Bound states of a waveguide link with two leads

↑ ·
A B
· ↓

The lettered columns are 3 and 3 wide, and the row is 1 high. Each arrow continues its row or column to infinity. With hard walls, bound the eigenvalues λₙ of −∇² below the continuum.

Bounds are rounded outwards (lower ones down, upper ones up).

The leads are 3 wide, so the continuum's edge is π²/9 = 1.096623. Cutting off the leads and separating these pieces, with Neumann conditions on all sides that aren't entirely wall, can only lower any level that lies below the edge:

piece | size | hard on | levels/π²
A | 3×1 | left, bottom | too high: (1/6)² + (1/2)² = 5/18
B | 3×1 | right, top | too high: (1/6)² + (1/2)² = 5/18

No value is below 1/9, which already rules out such a level.

Cut each lead off. A hard wall at the cut raises the levels. A Robin wall with the coefficient κ = √(t − ε), where t is that lead's threshold, can only lower any level that lies below the energy ε. With ε at the edge, finite elements (Lehmann–Goerisch from below, Ritz from above) bracket the count:

lead kept, in widths | Robin levels ≥ | hard levels ≤ | count | time
0 | 3.219 | 10.15 | 0 | 0.2 s
1/2 | 1.472 | 2.606 | 0 | 0.2 s
3/2 | 1.176 | 1.416 | 0 | 0.2 s

So no level lies below the edge.